Which solvable potential comes closest to an attractive power law?

In the continuum in three dimensions, H = −∇² + V(r) (ħ = 1, mass ½), with V(r) = −1/r^(5/4). With n radial nodes, bound the levels (n = 0, ℓ = 0), (n = 1, ℓ = 0), (n = 0, ℓ = 2) and (n = 1, ℓ = 1) by pointwise comparison with solvable potentials. Errors, in brackets, are relative to the binding energy.

Bounds are rounded outwards (lower ones down, upper ones up). Errors and the gap come from the printed numbers.

Let U be V plus the centrifugal term. If U − W ≥ c everywhere, min–max puts each level above c plus W's level, and U − W ≤ c puts it below. Each c is proved in interval arithmetic, for rounded parameters. Only some of the forms tried are listed. On each side the last is the best, leaving aside any that barely improves on a simpler one. Errors are measured from the middle of the node count's interval.

For n = 0, ℓ = 0, U = −1/r^(5/4), and a validated node count gives −0.2204 < E < −0.2203.
- The Kratzer form, W = s(s − 1)/r² − b/r, has the level −b²/(2n + 2s)². With s = 0.8 and b = 0.87: W = −0.16/r² − 0.87/r and U − W ≥ −0.0006, tightest at r ≈ 0.55 and ∞. Adding −(0.87/1.6)² ≈ −0.2957 gives E ≥ −0.297 (35%).
- The Eckart form, W = s(s − 1)α²/sinh²(αr) − bα coth(αr), has the level −b²/(2n + 2s)² − α²(n + s)² if b > 2α(n + s)². With α = 0.28, s = 0.89 and b = 1.09: W = −0.00767536/sinh²(0.28r) − 0.3052 coth(0.28r) and U − W ≥ 0.2, tightest at r ≈ 0.41 and 2.7. Adding −(1.09/1.78)² − 0.2492² ≈ −0.4371 gives E ≥ −0.238 (8.0%).
- Coulomb, with s = 1 and b = 1.07: W = −1.07/r and U − W ≤ 0.1149, tightest at r ≈ 1.9. Adding −(1.07/2)² ≈ −0.2862 gives E ≤ −0.171 (22%).
- Eckart, with α = 0.13, s = 1 and b = 1.11: W = −0.1443 coth(0.13r) and U − W ≤ 0.1484, tightest at r ≈ 1.7 and ∞. Adding −(1.11/2)² − 0.13² ≈ −0.3249 gives E ≤ −0.176 (20%).
- From above, the search found no gain from moving s away from 1 in the Coulomb form.
The gap is 28%. This is how far the two best curves lie from U:
r | 0.45 | 1.1 | 2.3 | 4.2 | 6.9
probability inside r | 2% | 15% | 50% | 85% | 98%
Eckart, below | 0.0027 | 0.0128 | 0.0008 | 0.0067 | 0.0295
Eckart, above | 0.3921 | 0.0201 | 0.0045 | 0.0247 | 0.0360

For n = 1, ℓ = 0, U = −1/r^(5/4), and a validated node count gives −0.02655 < E < −0.02654.
- Eckart, with α = 0.085, s = 0.83 and b = 0.937: W = −0.0010194475/sinh²(0.085r) − 0.079645 coth(0.085r) and U − W ≥ 0.05932, tightest at r ≈ 0.54 and 13. Adding −(0.937/3.66)² − 0.15555² ≈ −0.08974 gives E ≥ −0.0305 (15%).
- Coulomb, with s = 1 and b = 0.675: W = −0.675/r and U − W ≤ 0.01148, tightest at r ≈ 12. Adding −(0.675/4)² ≈ −0.028477 gives E ≤ −0.0169 (36%).

For n = 0, ℓ = 2, U = −1/r^(5/4) + 6/r², and a validated node count gives −0.0047540 < E < −0.0047539.
- Kratzer, with s = 2.35 and b = 0.334: W = 3.1725/r² − 0.334/r and U − W ≥ −0.000005, tightest at r ≈ 25 and ∞. Adding −(0.334/4.7)² ≈ −0.005050 gives E ≥ −0.00506 (6.4%).
- Eckart, with α = 0.011, s = 2.69 and b = 0.453: W = 0.0005500781/sinh²(0.011r) − 0.004983 coth(0.011r) and U − W ≥ 0.003187, tightest at r ≈ 20 and 47. Adding −(0.453/5.38)² − 0.02959² ≈ −0.0079653 gives E ≥ −0.004779 (0.53%).
- Coulomb, with s = 3 and b = 0.514: W = 6/r² − 0.514/r and U − W ≤ 0.00294, tightest at r ≈ 35. Adding −(0.514/6)² ≈ −0.007339 gives E ≤ −0.00439 (7.7%).
- Eckart, with α = 0.0071, s = 3 and b = 0.528: W = 0.00030246/sinh²(0.0071r) − 0.0037488 coth(0.0071r) and U − W ≤ 0.00375, tightest at r ≈ 34 and ∞. Adding −(0.528/6)² − 0.0213² ≈ −0.008198 gives E ≤ −0.00444 (6.6%).

For n = 1, ℓ = 1, U = −1/r^(5/4) + 2/r², and a validated node count gives −0.005743 < E < −0.005742.
- Kratzer, with s = 1.39 and b = 0.417: W = 0.5421/r² − 0.417/r and U − W ≥ 0, tightest at r ≈ 11 and ∞. Adding −(0.417/4.78)² ≈ −0.007611 gives E ≥ −0.00762 (33%).
- Eckart, with α = 0.018, s = 1.73 and b = 0.554: W = 0.0004091796/sinh²(0.018r) − 0.009972 coth(0.018r) and U − W ≥ 0.006796, tightest at r ≈ 5.9 and 44. Adding −(0.554/5.46)² − 0.04914² ≈ −0.012710 gives E ≥ −0.00592 (3.1%).
- Coulomb, with s = 2 and b = 0.513: W = 2/r² − 0.513/r and U − W ≤ 0.002911, tightest at r ≈ 35. Adding −(0.513/6)² ≈ −0.007310 gives E ≤ −0.00439 (24%).

By these comparisons, the step from (n = 1, ℓ = 1) up to (n = 0, ℓ = 2) is between −0.0004 and 0.0015, which leaves their order open.